Quantum Max Cut on a graph with 7 vertices and 13 edges

On 7 qubits, hᵢⱼ = (1 − SWAPᵢⱼ)/2 projects on a singlet. Bound the top eigenvalue λ of Σ hᵢⱼ over the 13 edges 1–2, 1–5, 2–3, 2–4, 2–5, 3–4, 3–5, 3–7, 4–5, 4–7, 5–6, 5–7, 6–7.

Bounds are rounded outwards (lower ones down, upper ones up). Percentages come from the printed bounds, and the share of λ that the matching achieves is rounded down.

Any state's score bounds λ from below. A maximum cut, {1,3,4,6} | {2,5,7}, misses 2–5, 3–4, 5–7, and scores 10/2 as a product state. Singlets on the matching 2–4, 3–7, 5–6 leave 1/4 on the other edges, and score 3 + 10/4 = 5.5.

From above, a star of d edges has Σh ≤ (d+1)/2, so the positive parts of 2⟨h⟩ − 1 form a fractional matching. Its dual, yᵢ + yⱼ ≥ 1 with y = 1/2 on every vertex, gives λ ≤ (13 + 3.5)/2 = 8.25.

Squares of Hermitian operators are nonnegative, and expand by h² = h and {hᵢⱼ, hᵢₖ} = (hᵢⱼ + hᵢₖ − hⱼₖ)/2. Images are under the 4 symmetries generated by (3 4) and (1 6)(2 7).
  (2 − (h₁₂ + h₂₃ + h₂₄ + h₂₅))² = 4 − 1.5(h₁₂ + h₂₃ + h₂₄ + h₂₅) − 0.5(h₁₃ + h₁₄ + h₁₅ + h₃₄ + h₃₅ + h₄₅), weight 52, 2 images
  (5 − 2(h₁₅ + h₃₅ + h₄₅ + h₅₆))² = 25 − 10(h₁₅ + h₃₅ + h₄₅ + h₅₆) − 2(h₁₃ + h₁₄ + h₁₆ + h₃₄ + h₃₆ + h₄₆), weight 2
  (6 − 3(h₁₅ + h₅₆) − 2(h₃₅ + h₄₅))² = 36 − 16.5(h₁₅ + h₅₆) − 12(h₃₅ + h₄₅) − 3(h₁₃ + h₁₄ + h₃₆ + h₄₆) − 4.5h₁₆ − 2h₃₄, weight 2
  (3 − 2(h₁₂ + h₁₅ + h₂₅))² = 9 − 6(h₁₂ + h₁₅ + h₂₅), weight 3, 2 images
  (3 − 2(h₂₃ + h₂₄ + h₃₄))² = 9 − 6(h₂₃ + h₂₄ + h₃₄), weight 3, 2 images
The weighted sum is ≥ 0, with constant 2×52×4 + 2×25 + 2×36 + 2×3×9 + 2×3×9 = 646. Dropping non-edges, each coefficient of −h should reach 96:
  1–2, 6–7: 52×1.5 + 3×6 = 96
  1–5, 5–6: 52×0.5 + 2×10 + 2×16.5 + 3×6 = 97
  2–3, 2–4, 3–7, 4–7: 52×1.5 + 3×6 = 96
  2–5, 5–7: 52×1.5 + 3×6 = 96
  3–4: 2×52×0.5 + 2×2×2 + 2×3×6 = 96
  3–5, 4–5: 2×52×0.5 + 2×10 + 2×12 = 96
So λ ≤ 646/96 < 6.7292.

Diagonalization certifies 6.45127 ≤ λ ≤ 6.45128. Measured from the lower end, the stars are 28% off and these squares 4.3%. At level k of a hierarchy, a semidefinite program finds the best sum of squares of degree-k polynomials in Paulis or swaps:
  Pauli level 1 (10 moments): λ ≤ 8.5001, 32% off
  swap level 1 (47 moments): λ ≤ 6.4671, 0.25% off
  Pauli level 2 (47 moments): λ ≤ 6.4543, 0.047% off
  swap level 2 (81 moments, 0.6 s): λ ≤ 6.45128, <0.001% off

Uncertified ⟨h⟩ at swap level 1 (in brackets, the top eigenstate), for one edge of each symmetry class: 0.69 (0.69) on 1–2, 0.65 (0.65) on 1–5, 0.64 (0.65) on 2–3, 0.03 (0.03) on 2–5, 0.03 (0.00) on 3–4, 0.57 (0.58) on 3–5. The relaxation puts 7.514 on the 21 pairs within {1…7}, where a total spin ≥ 1/2 allows (7 − 1)(7 + 3)/8 = 7.5. That constraint alone gives 6.4651, closing 13% of the gap.

Total spin 7/2 scores 0. For each lower total spin S, the top eigenvalue, and its bound from swap level 1 with ⟨hS²⟩ = S(S+1)⟨h⟩ imposed:
  S = 5/2, irrep [6,1], dimension 7 − 1 = 6: 3.5; bound 3.501
  S = 3/2, irrep [5,2], dimension 21 − 7 = 14: x/2 ≈ 5.366, where x² − 18x + 78 = 0; bound 5.367
  S = 1/2, irrep [4,3], dimension 35 − 21 = 14: x/2 ≈ 6.451, where x⁴ − 38x³ + 530x² − 3214x + 7145 = 0; bound 6.464
Only S = 1/2 has a bound reaching λ.

By the printed squares alone, the matching achieves 5.5/6.7292 ≥ 81.7% of λ.